Ising network of six spins with a mode that reaches two spins

With Pauli matrices X, Y, Z, and no cut-off on the quanta, whose energy is the unit,
H = h + a†a + gV(a + a†), g = 0.6,
h = 0.5(X₁ + X₂ + X₃ + X₄ + X₅ + X₆) + 0.25(Z₁Z₂ + Z₂Z₃ + Z₂Z₄ + Z₂Z₅ + Z₂Z₆ + Z₃Z₄ + Z₃Z₆ + Z₄Z₅ + Z₅Z₆),
V = Z₂ + Z₄.
Enclose the lowest energy E.

Bounds are rounded outwards (lower ones down, upper ones up). Gaps come from the printed numbers.

h has the lowest level −3.2297. With |A|² = A†A, dropping |a + gV|² leaves h − 0.36V² ≥ −4.137, where
V² = 2 + 2Z₂Z₄.
The bound ignores the commutators
C = [h, V] = −i(Y₂ + Y₄),
D = [V, C] = −2(X₂ + X₄),
C†C = 2 + 2Y₂Y₄.

Eigenstates have ⟨[H, Va]⟩ = ⟨(C − V)a − gV²⟩ = 0. Adding cg times this and its adjoint turns the square into |a + g(1 − c)V − gcC|², and leaves h − g²[(1 + c²)V² − c(1 − c)D + c²C†C]. Its lowest level, a lower bound on E for any c, is at least −4.061 at c = 0.1, −4.045 at 0.15, −4.044 at 0.2, −4.058 at 0.25 and −4.086 at 0.3 (near the best of eleven values tried, 30 ms in all). For c = 0.2 the operator is
h − 0.3744V² + 0.0576D − 0.0144C†C = −0.7776 + 0.5(X₁ + X₃ + X₅ + X₆) + 0.3848(X₂ + X₄) + 0.25(Z₁Z₂ + Z₂Z₃ + Z₂Z₅ + Z₂Z₆ + Z₃Z₄ + Z₃Z₆ + Z₄Z₅ + Z₅Z₆) − 0.0288Y₂Y₄ − 0.4988Z₂Z₄.

The adiabatic bound works with the coordinate q = (a + a†)/2 instead. The zero-point energy of an oscillator of frequency κ gives a†a ≥ (1 − κ²)q² − (1 − κ)/2, and what is left can be minimized at each q. The lowest level of h + 1.2qV is concave in q, so it lies above its chords, and its slope is at most 2.4 in size. At q = 0, ±0.2, …, ±1.4 it is at least −3.23, −3.34, −3.621, −3.994, −4.41, −4.849, −5.3, −5.758. With κ = 0.2 the worst piece is −2.594 − 2.255q + 0.96q² − 0.4, at q ≈ 1.174, so E ≥ −4.319. A finer and wider grid gives −4.318 at κ = 0.2, and a coherent state at q = 1.15 gives E ≤ −3.863.

Ritz gives −3.563 with 1 quantum, −3.751 with 2, −3.896 with 4 and −3.920185 with 8. From below, E ≥ x if every 64×64 pivot Fₙ = h + n − x − (n + 1)g²VFₙ₊₁⁻¹V is positive, where a completed square shows Fₙ ≥ n/2 for large n. With that and Ritz at 20 quanta, E is in [−3.9202437, −3.9202436] (0.1 s). Relative to the shift from h's level (≈ 0.691) the gaps are 31% (square), 18% (commutator) and 58% (adiabatic).

uncertified means | h | V² | D | C†C
lowest level at c = 0 | −3.00 | 3.16 | 2.95 | 1.34
at c = 0.2 | −2.90 | 3.40 | 2.52 | 1.28
Ritz state, with ⟨a†a⟩ ≈ 1.1 | −2.70 | 3.53 | 1.77 | 1.99

As g varies, with the lower bounds on the left:
g | square | commutator (c) | adiabatic (κ) | E | coherent state
0.15 | −3.271 | −3.261 (0.25) | −3.280 (0.9) | [−3.251, −3.250] | −3.229
0.3 | −3.406 | −3.367 (0.25) | −3.433 (0.65) | [−3.325, −3.324] | −3.229
0.45 | −3.676 | −3.601 (0.2) | −3.761 (0.35) | [−3.506, −3.505] | −3.356
0.6 | −4.137 | −4.044 (0.2) | −4.318 (0.2) | [−3.921, −3.920] | −3.863
0.9 | −5.722 | −5.653 (0.1) | −6.056 (0.1) | [−5.581, −5.580] | −5.573
1.2 | −8.147 | −8.105 (0.05) | −8.552 (0.05) | [−8.064, −8.063] | −8.061